Testing twelve moments of two boson modes

The a are boson annihilation operators. Does any state have these means?
  (a) ⟨a₁a₂⟩ = 0, ⟨a₁a₂³⟩ = 0.2, ⟨a₁³a₂⟩ = −0.1, ⟨a₁†a₁⟩ = 0.45, ⟨a₂†a₂⟩ = 0.9, ⟨a₁†a₁³⟩ = −0.3, ⟨a₁†²a₁²⟩ = 0.2, ⟨a₂†²a₁²⟩ = 0.3, ⟨a₂†²a₂²⟩ = 1, ⟨a₁†a₁a₂²⟩ = 0, ⟨a₁†a₁²a₂⟩ = −0.1, ⟨a₁†a₂†a₁a₂⟩ = 0.05
  (b) ⟨a₁a₂⟩ = 0.2, ⟨a₁a₂³⟩ = −0.1, ⟨a₁³a₂⟩ = −0.2, ⟨a₁†a₁⟩ = 0.5, ⟨a₂†a₂⟩ = 0.4, ⟨a₁†a₁³⟩ = 0.2, ⟨a₁†²a₁²⟩ = 0.4, ⟨a₂†²a₁²⟩ = −0.1, ⟨a₂†²a₂²⟩ = 0.1, ⟨a₁†a₁a₂²⟩ = 0.2, ⟨a₁†a₁²a₂⟩ = 0, ⟨a₁†a₂†a₁a₂⟩ = 0.3
  (c) ⟨a₁a₂⟩ = −0.1, ⟨a₁a₂³⟩ = 0, ⟨a₁³a₂⟩ = 0, ⟨a₁†a₁⟩ = 0.3, ⟨a₂†a₂⟩ = 0.45, ⟨a₁†a₁³⟩ = −0.1, ⟨a₁†²a₁²⟩ = 0.1, ⟨a₂†²a₁²⟩ = −0.1, ⟨a₂†²a₂²⟩ = 0.1, ⟨a₁†a₁a₂²⟩ = −0.1, ⟨a₁†a₁²a₂⟩ = −0.1, ⟨a₁†a₂†a₁a₂⟩ = 0
  (d) ⟨a₁a₂⟩ = −0.12, ⟨a₁a₂³⟩ = 0, ⟨a₁³a₂⟩ = −0.4, ⟨a₁†a₁⟩ = 0.92, ⟨a₂†a₂⟩ = 0.16, ⟨a₁†a₁³⟩ = 0, ⟨a₁†²a₁²⟩ = 0.64, ⟨a₂†²a₁²⟩ = 0.32, ⟨a₂†²a₂²⟩ = 0.16, ⟨a₁†a₁a₂²⟩ = 0, ⟨a₁†a₁²a₂⟩ = 0, ⟨a₁†a₂†a₁a₂⟩ = 0.04

(a) For A = x₁·a₁†a₁ + x₂·a₁†a₂† + x₃·a₁² + x₄·a₂² with real x, every state has ⟨A†A⟩ = xᵀMx ≥ 0. Here Mᵢⱼ is the real part of ⟨Oᵢ†Oⱼ⟩, for the operators O in A. The given means are real, so the adjoint of each operator has the same mean:
  M₁₁ = ⟨a₁†a₁⟩ + ⟨a₁†²a₁²⟩; M₁₂ = ⟨a₁a₂⟩ + ⟨a₁†a₁²a₂⟩; M₁₃ = ⟨a₁†a₁³⟩; M₁₄ = ⟨a₁†a₁a₂²⟩
  M₂₂ = 1 + ⟨a₁†a₁⟩ + ⟨a₂†a₂⟩ + ⟨a₁†a₂†a₁a₂⟩; M₂₃ = ⟨a₁³a₂⟩; M₂₄ = ⟨a₁a₂³⟩
  M₃₃ = ⟨a₁†²a₁²⟩; M₃₄ = ⟨a₂†²a₁²⟩
  M₄₄ = ⟨a₂†²a₂²⟩
With the given numbers, M = [[0.65, −0.1, −0.3, 0], [−0.1, 2.4, −0.1, 0.2], [−0.3, −0.1, 0.2, 0.3], [0, 0.2, 0.3, 1]]. No principal 2 × 2 minor is negative. Completing squares,
  20xᵀMx = (1/5)(2x₂ + 3x₃ + 10x₄)² + (1/55)(−30x₁ − 16x₂ + 11x₃)² + (1/1287)(−59x₁ + 234x₂)² − (710/117)x₁².

The squared forms are independent, so a negative coefficient makes xᵀMx negative for some x, and no state has these means. For example, A = 3a₁² + a₁†a₁ − a₂² demands ⟨a₁†a₁⟩ − 6⟨a₂†²a₁²⟩ − 2⟨a₁†a₁a₂²⟩ + 6⟨a₁†a₁³⟩ + 10⟨a₁†²a₁²⟩ + ⟨a₂†²a₂²⟩ ≥ 0, but 0.45 − 6·0.3 + 6·(−0.3) + 10·0.2 + 1 = −0.15.

(b) With the given numbers, M = [[0.9, 0.2, 0.2, 0.2], [0.2, 2.2, −0.2, −0.1], [0.2, −0.2, 0.4, −0.1], [0.2, −0.1, −0.1, 0.1]]. Completing squares,
  10xᵀMx = (2x₁ − x₂ − x₃ + x₄)² + (1/3)(4x₁ − 3x₂ + 3x₃)² + (2/9)(4x₁ + 9x₂)² − (35/9)x₁².

No state has these means: A = −2a₁² − a₁†a₂† + 2a₁†a₁ − 5a₂² demands 1 − 4⟨a₁a₂⟩ + 5⟨a₁†a₁⟩ + ⟨a₂†a₂⟩ + 10⟨a₁a₂³⟩ + 20⟨a₂†²a₁²⟩ + 4⟨a₁³a₂⟩ − 20⟨a₁†a₁a₂²⟩ + ⟨a₁†a₂†a₁a₂⟩ − 4⟨a₁†a₁²a₂⟩ − 8⟨a₁†a₁³⟩ + 8⟨a₁†²a₁²⟩ + 25⟨a₂†²a₂²⟩ ≥ 0, but 1 − 4·0.2 + 5·0.5 + 0.4 + 10·(−0.1) + 20·(−0.1) + 4·(−0.2) − 20·0.2 + 0.3 − 8·0.2 + 8·0.4 + 25·0.1 = −0.3.

(c) With the given numbers, M = [[0.4, −0.2, −0.1, −0.1], [−0.2, 1.75, 0, 0], [−0.1, 0, 0.1, −0.1], [−0.1, 0, −0.1, 0.1]]. Completing squares,
  20xᵀMx = (1/35)(−4x₁ + 35x₂)² + 2(−x₁ + x₃ − x₄)² + (2/3395)(97x₁ − 70x₄)² − (280/97)x₄².

No state has these means: A = 2a₁² + a₁†a₁ + 2a₂² demands ⟨a₁†a₁⟩ + 8⟨a₂†²a₁²⟩ + 4⟨a₁†a₁a₂²⟩ + 4⟨a₁†a₁³⟩ + 5⟨a₁†²a₁²⟩ + 4⟨a₂†²a₂²⟩ ≥ 0, but 0.3 + 8·(−0.1) + 4·(−0.1) + 4·(−0.1) + 5·0.1 + 4·0.1 = −0.4.

(d) With the given numbers, M = [[1.56, −0.12, 0, 0], [−0.12, 2.12, −0.4, 0], [0, −0.4, 0.64, 0.32], [0, 0, 0.32, 0.16]]. Completing squares,
  25xᵀMx = 4(2x₃ + x₄)² + (3/13)(13x₁ − x₂)² + (2/4459)(343x₂ − 65x₃)² − (650/343)x₃².

No state has these means: A = 3a₁² + a₁†a₂† − 5a₂² demands 1 + ⟨a₁†a₁⟩ + ⟨a₂†a₂⟩ − 10⟨a₁a₂³⟩ − 30⟨a₂†²a₁²⟩ + 6⟨a₁³a₂⟩ + ⟨a₁†a₂†a₁a₂⟩ + 9⟨a₁†²a₁²⟩ + 25⟨a₂†²a₂²⟩ ≥ 0, but 1 + 0.92 + 0.16 − 30·0.32 + 6·(−0.4) + 0.04 + 9·0.64 + 25·0.16 = −0.12.